Barta's rule for spinless fermions on an open ladder of three rungs

The bonds ⟨ij⟩ are 1–2, 1–3, 2–4, 3–4, 3–5, 4–6, 5–6. N fermions have H = Σ [V nᵢnⱼ − t(cᵢ†cⱼ + cⱼ†cᵢ)]. Does Barta's rule, that E₀ ≥ min Hψ/ψ for positive ψ, apply to the lowest level E₀ of the sector named? Enclose that level.
  (a) N = 3; t = 1; V = 1; odd under the site swap (1 2)(3 4)(5 6) and even under the site swap (1 6)(2 5)(3 4)
  (b) N = 3; t = 1; V = −1 on 1–2, 3–4, 5–6 and −2 elsewhere; odd under the site swap (1 2)(3 4)(5 6) and even under the site swap (1 6)(2 5)(3 4)

Bounds are rounded outwards (lower ones down, upper ones up). Percentages come from the rounded numbers as printed.

(a) Label each site by its occupation, and order the creation operators by site. A symmetry relabels them, and reordering gives a sign. The amplitudes (with their weights) are ψ₁ on 111000 (4), ψ₂ on 110010 (4), ψ₃ on 101100 (4), ψ₄ on 101010 (2), ψ₅ on 101001 (4), ψ₆ on 100110 (2). The weight w counts the configurations that share an amplitude, up to a sign. H is symmetric for the squared norm Σ wψ², and ⟨H⟩ = Σ wψ(Hψ)/Σ wψ². Now
  (Hψ)₁ = ψ₁ − ψ₂ + ψ₃
  (Hψ)₂ = −ψ₁ + ψ₅ − ψ₆
  (Hψ)₃ = ψ₁ + ψ₃ − ψ₅ + ψ₆
  (Hψ)₄ = 2ψ₄ − 2ψ₅ − ψ₆
  (Hψ)₅ = ψ₂ − ψ₃ − ψ₄ + 2ψ₅ + ψ₆
  (Hψ)₆ = −2ψ₂ + 2ψ₃ − ψ₄ + 2ψ₅
The rule needs every off-diagonal element of H to be negative or zero. Around ψ₅ → ψ₄ → ψ₆ → ψ₅ the elements are −1, −1, 2. An odd number are positive, and changing the signs of amplitudes keeps the elements' product. So they cannot all be made negative, and the rule does not apply.

For an upper bound, ψ = (2, 4, −3, 0, −3, 7) has Hψ = (−5, −12, 9, −1, 8, −20) and ⟨H⟩ = (−40 − 192 − 108 − 96 − 280)/(16 + 64 + 36 + 36 + 98) = −2.864. Yet (1, 1, 1, 3, 2, 1) goes to (1, 0, 1, 1, 2, 1), from which the rule would give the false E₀ ≥ 0.

Making every off-diagonal element negative can only lower E₀, as replacing ψ by |ψ| shows, and then the rule holds. That matrix maps (3, 6, 5, 4, 5, 11) to (−8, −19, −14, −13, −16, −36), so E₀ ≥ −36/11 ≥ −3.2728. Completing squares keeps the signs:
  ⟨ψ|H + 3|ψ⟩ = (4ψ₁ − ψ₂ + ψ₃)² + (2/5)(5ψ₄ − 2ψ₅ − ψ₆)² + (4/35)(−5ψ₂ + 5ψ₃ + 4ψ₅ + 7ψ₆)² + (4/203)(11ψ₂ − 11ψ₃ + 29ψ₅)² + (1/4843)(167ψ₂ + 181ψ₃)² + (500/167)ψ₃² ≥ 0,
so E₀ ≥ −3.

Hence −3 ≤ E₀ ≤ −2.864, a gap of 4.7% of the trial energy's depth below the best unsymmetrized configuration (at 0). Numerically (uncertified) E₀ ≈ −2.8705, so the lower bound has 95% of the slack.

(b) Now
  (Hψ)₁ = −4ψ₁ − ψ₂ + ψ₃
  (Hψ)₂ = −ψ₁ − 2ψ₂ + ψ₅ − ψ₆
  (Hψ)₃ = ψ₁ − 4ψ₃ − ψ₅ + ψ₆
  (Hψ)₄ = −4ψ₄ − 2ψ₅ − ψ₆
  (Hψ)₅ = ψ₂ − ψ₃ − ψ₄ − ψ₅ + ψ₆
  (Hψ)₆ = −2ψ₂ + 2ψ₃ − ψ₄ + 2ψ₅
Around ψ₅ → ψ₄ → ψ₆ → ψ₅ the elements are −1, −1, 2, so again the rule does not apply.

For an upper bound, ψ = (−5, −3, 6, 1, 3, −4) has Hψ = (29, 18, −36, −6, −17, 23) and ⟨H⟩ = (−580 − 216 − 864 − 12 − 204 − 184)/(100 + 36 + 144 + 2 + 36 + 32) = −206/35 ≤ −5.8857. Yet (1, 1, 1, 3, 1, 1) goes to (−4, −3, −3, −15, −3, −1), from which the rule would give the false E₀ ≥ −5.

With its off-diagonal elements made negative, H maps (7, 6, 10, 10, 7, 9) to (−44, −35, −63, −63, −42, −56), so E₀ ≥ −63/10 = −6.3. Better,
  ⟨ψ|H + 6|ψ⟩ = 2(2ψ₁ − ψ₂ + ψ₃)² + (2ψ₄ − 2ψ₅ − ψ₆)² + (2/3)(ψ₂ + 3ψ₃ − 2ψ₅ + 2ψ₆)² + (8/15)(5ψ₂ + 2ψ₅ − 2ψ₆)² + (1/70)(28ψ₅ + 17ψ₆)² + (29/14)ψ₆² ≥ 0,
so E₀ ≥ −6.

Hence −6 ≤ E₀ ≤ −5.8857, a gap of 6.1% of the trial energy's depth below the best unsymmetrized configuration (at −4). Numerically E₀ ≈ −5.8889, so the lower bound has 97% of the slack.